Counting the levels of a sum of two powers

In the continuum in three dimensions, H = −∇² + V(r) (ħ = 1, mass ½), with V(r) = r − 1/√r. For E = 6.4, 5 and 3.7, limit the number N(ℓ) of levels below E with angular momentum ℓ, and the total Σ(2ℓ + 1)N(ℓ).

Limits and their constants are rounded outwards to the digits shown (lower ones down, upper ones up), before being turned into whole counts. The tables' limits and the percentages come from the printed numbers.

In t = ln r, N(ℓ) counts the levels of −d²/dt² − q below −λ², where λ = ℓ + ½ and q = r²(E − V). At E = 6.4, q = r^(3/2) + 6.4r² − r³, which peaks at r ≈ 4.5 and vanishes at 6.78. As q ≤ 48.03 ≤ 7.5², only ℓ ≤ 6 can count (Hardy). Each nodal interval needs its own share of ∫q₊^p dt, where q₊ = max(q, 0) (Bargmann for p = 1, otherwise Glaser–Martin–Grosse–Thirring):
∫q₊ dt ≈ 54.980, times 1/2, gives N ≤ 27.49/λ
∫q₊² dt ≈ 1777.1, times 3/16, gives N ≤ 333.3/λ³
∫q₊⁴ dt ≈ 2825900, times 945/8192, gives N ≤ 326000/λ⁷
∫√q₊ dt ≈ 12.313, times 2/π, gives N ≤ 7.84, as V is monotonic (Calogero–Cohn)
Solvable wells in t, with y ∝ r^b, give both limits. Morse's c + A(2y − y²) has ⌈(√A − √(λ² − c))/|b| − ½⌉ levels. A negative count means none. Interval arithmetic proves:
(a) Aimed at ℓ = 0, y = (r/4.5)² allows q ≥ 48(2y − y²), so N ≥ ⌈2.964 − λ/2⌉.
(b) Aimed at ℓ = 0, y = (r/4.5)^(3/2) allows q ≤ 0.03 + 48(2y − y²), so N ≤ ⌈4.119 − 2√(λ² − 0.03)/3⌉.
The table has the three integral limits that depend on λ, which are to be rounded down, and the lettered ones, which are to be rounded up. Then come the range that all the limits prove, Calogero and Cohn's included, and the true N from a validated node count.
ℓ | p=1 | p=2 | p=4 | (a) | (b) | proved | N
0 | 54.98 | 2670 | 41800000 | 2.71 | 3.81 | 3–4 | 4
1 | 18.4 | 98.8 | 19100 | 2.21 | 3.13 | 3–4 | 3
2 | 10.996 | 21.4 | 535 | 1.71 | 2.46 | 2–3 | 3
3 | 7.86 | 7.78 | 50.7 | 1.21 | 1.79 | 2 | 2
4 | 6.11 | 3.66 | 8.73 | 0.71 | 1.13 | 1–2 | 1
5 | 4.999 | 2.01 | 2.15 | 0.21 | 0.46 | 1 | 1
6 | 4.23 | 1.22 | 0.67 | −0.29 | −0.21 | 0 | 0
The total, 62, is bracketed by 3 + 9 + 10 + 14 + 9 + 11 = 56 and 4 + 12 + 15 + 14 + 18 + 11 = 74. For ℓ ≤ 6, Bargmann alone allows 357, and all the integrals 161. Numerically, as λ rises from ½, N drops at λ ≈ 0.76, 2.57, 4.34 and 6.07. These have Σλ ≈ 13.74 and Σλ³ ≈ 322.8, which are 50% and 97% of their Lieb–Thirring limits, 27.49 and 333.3.

At E = 5, q = r^(3/2) + 5r² − r³, which peaks at r ≈ 3.6 and vanishes at 5.43. As q ≤ 24.98 ≤ 5.5², only ℓ ≤ 4 can count. The integrals are about 28.78004, 483.36, 207800 and 8.9570, so N ≤ 14.40/λ, 90.63/λ³, 23980/λ⁷ and 5.71.
(a) Aimed at ℓ = 0, y = (r/3.6)² allows q ≥ −0.03 + 25(2y − y²), so N ≥ ⌈2.000 − √(λ² + 0.03)/2⌉.
(b) Aimed at ℓ = 0, y = (r/3.6)^(3/2) allows q ≤ 25(2y − y²), so N ≤ ⌈17/6 − 2λ/3⌉.
ℓ | p=1 | p=2 | p=4 | (a) | (b) | proved | N
0 | 28.8 | 726 | 3070000 | 1.73 | 2.50 | 2–3 | 3
1 | 9.60 | 26.9 | 1410 | 1.24 | 1.84 | 2 | 2
2 | 5.76 | 5.81 | 39.3 | 0.74 | 1.17 | 1–2 | 1
3 | 4.12 | 2.12 | 3.73 | 0.24 | 0.50 | 1 | 1
4 | 3.20 | 0.995 | 0.65 | −0.26 | −0.16 | 0 | 0
The total, 21, is bracketed by 2 + 6 + 5 + 7 = 20 and 3 + 6 + 10 + 7 = 26.

At E = 3.7, q = r^(3/2) + 3.7r² − r³, which peaks at r ≈ 2.8 and vanishes at 4.19. As q ≤ 11.75 ≤ 3.5², only ℓ ≤ 2 can count. The integrals are about 13.677, 107.88, 10253 and 6.2250, so N ≤ 6.839/λ, 20.23/λ³, 1183/λ⁷ and 3.97.
(a) Aimed at ℓ = 0, y = (r/2.9)² allows q ≥ 11(2y − y²), so N ≥ ⌈1.158 − λ/2⌉.
(b) Aimed at ℓ = 0, y = (r/2.8)^(3/2) allows q ≤ 12(2y − y²), so N ≤ ⌈1.810 − 2λ/3⌉.
ℓ | p=1 | p=2 | p=4 | (a) | (b) | proved | N
0 | 13.7 | 162 | 152000 | 0.90 | 1.48 | 1–2 | 2
1 | 4.56 | 5.995 | 69.3 | 0.40 | 0.81 | 1 | 1
2 | 2.74 | 1.30 | 1.94 | −0.10 | 0.15 | 0–1 | 1
The total, 10, is bracketed by 1 + 3 = 4 and 2 + 3 + 5 = 10.